Making a bootstrap see the offset charge of a loop of three Josephson junctions

Superconducting islands 1 and 2 and the ground, 0, are joined by the junctions 1–0, 1–2 (flux phase π) and 2–0. A junction of the default area, 1, has capacitance C and Josephson energy 2, in units of e²/2C. H = 4(n − g)ᵀc⁻¹(n − g) + V, where c is the capacitance matrix in units of C, nⱼ = −i ∂/∂φⱼ counts Cooper pairs, with no cut-off, the offset charges are g = (0.5, 0.5), and
  V = −2 cos φ₁ − 2 cos φ₂ + 2 cos(φ₁ − φ₂).
Bound the ground energy E₀.

Bounds, including those on the charging energy, ε and the shift, are rounded outwards (lower ones down, upper ones up). Gaps and percentages come from the printed numbers.

Here c = [2, −1; −1, 2], so the charging energy at g = 0 is (8n₁² + 8n₁n₂ + 8n₂²)/3. With the offsets it is (8n₁² + 8n₁n₂ + 8n₂² − 12n₁ − 12n₂ + 6)/3. With uⱼ = exp(iφⱼ), n − g has the same commutators as n, so squares alone can't prove more than the ground energy at g = 0. But charges are integers, which makes each of these products P nonnegative:
  n₁(n₁ − 1), n₂(n₂ − 1), (n₁ + n₂ − 1)(n₁ + n₂ − 2), (n₁ − n₂)(n₁ − n₂ − 1)

Subtracting
  0.8n₁(n₁ − 1) + 0.8n₂(n₂ − 1)
leaves the charging energy (28n₁² + 40n₁n₂ + 28n₂² − 48n₁ − 48n₂ + 30)/15, which is at least 0.4 for all real n. Its offset can only raise the energy, so E₀ ≥ 0.4 + min ε, where ε is the local energy of any exp F under (28n₁² + 40n₁n₂ + 28n₂²)/15 + V. Take
  F = 0.55 cos φ₁ + 0.55 cos φ₂ − 0.67 cos(φ₁ − φ₂)
  ∂₁F = −0.55 sin φ₁ + 0.67 sin(φ₁ − φ₂)
  ∂₂F = −0.55 sin φ₂ − 0.67 sin(φ₁ − φ₂)
  ε = (−60306 − 58260 cos φ₁ − 58260 cos φ₂ + 21175 cos 2φ₁ + 30250 cos(φ₁ + φ₂) + 66150 cos(φ₁ − φ₂) + 21175 cos 2φ₂ − 14740 cos(2φ₁ − φ₂) − 14740 cos(φ₁ − 2φ₂) + 17956 cos(2φ₁ − 2φ₂))/75000
A sum of squares proves ε ≥ −1.67, so E₀ ≥ −1.27. On the charge states (−1, 1), (0, 1), (1, −1), (1, 0), (2, 0),
  H = [14/3, −1, 0, 0, 0; −1, 2/3, 0, 1, 0; 0, 0, 14/3, −1, 0; 0, 1, −1, 2/3, −1; 0, 0, 0, −1, 14/3],
and the vector (−0.17, −0.91, 0.19, 1, 0.19) gives E₀ ≤ −0.62.

Level L imposes ⟨O†O⟩ ≥ 0 on products of up to L of V's exponentials, or up to L − 1 and one charge, and ⟨O†PO⟩ ≥ 0 on products of up to L − 1. The duals are checked exactly. The gap is the distance to the best upper bound, relative to the shift E₀(g) − E₀(0) ≈ 0.344.

L | free moments | lower bound without P | with P | gap | seconds
1 | 20 | −1.51 | −1.38 | 1.7 | 0.03
2 | 98 | −1.1377 | −0.8142 | 0.090 | 0.3
3 | 248 | −1.1281 | −0.7880 | 0.014 | 8

A trial state with all |nⱼ| ≤ 15 gives E₀ ≤ −0.7831. At g = 0, the last bound without P and a similar trial state put E₀(0) in [−1.1281, −1.1274], so the shift lies in [0.3394, 0.3450]. At level 2 the heaviest term with P is about 0.90 O†PO, with P = n₁(n₁ − 1) and O ≈ 1 − 0.1u₁ + 0.1u₂ + 0.1u₂⁻¹ − 0.1u₁⁻¹ + 0.1u₁u₂⁻¹ + 0.1u₁⁻¹u₂, rounded to tenths and without any smaller terms.

kept at level 2 (selected cases) | lower bound | part of the full gain
no P | −1.1377 | 0%
only ⟨P⟩ ≥ 0 | −1.0408 | 30.0%
only single islands' P | −0.8142 | 100%
only P = n₁(n₁ − 1) | −0.9319 | 63.6%
only P = n₂(n₂ − 1) | −0.9319 | 63.6%
only P = (n₁ + n₂ − 1)(n₁ + n₂ − 2) | −1.1377 | 0%
everything | −0.8142 | 100%

The last optimum without P has ⟨n⟩ = g, and its least ⟨P⟩ is ⟨n₂(n₂ − 1)⟩ = −0.12, which no integer charge allows.

As the first offset varies, with the products P shifted to follow it:

g₁ | E₀, from level 2 and a trial state
0 | [−0.815, −0.783]
0.1 | [−0.823, −0.784]
0.2 | [−0.832, −0.787]
0.3 | [−0.832, −0.787]
0.4 | [−0.823, −0.784]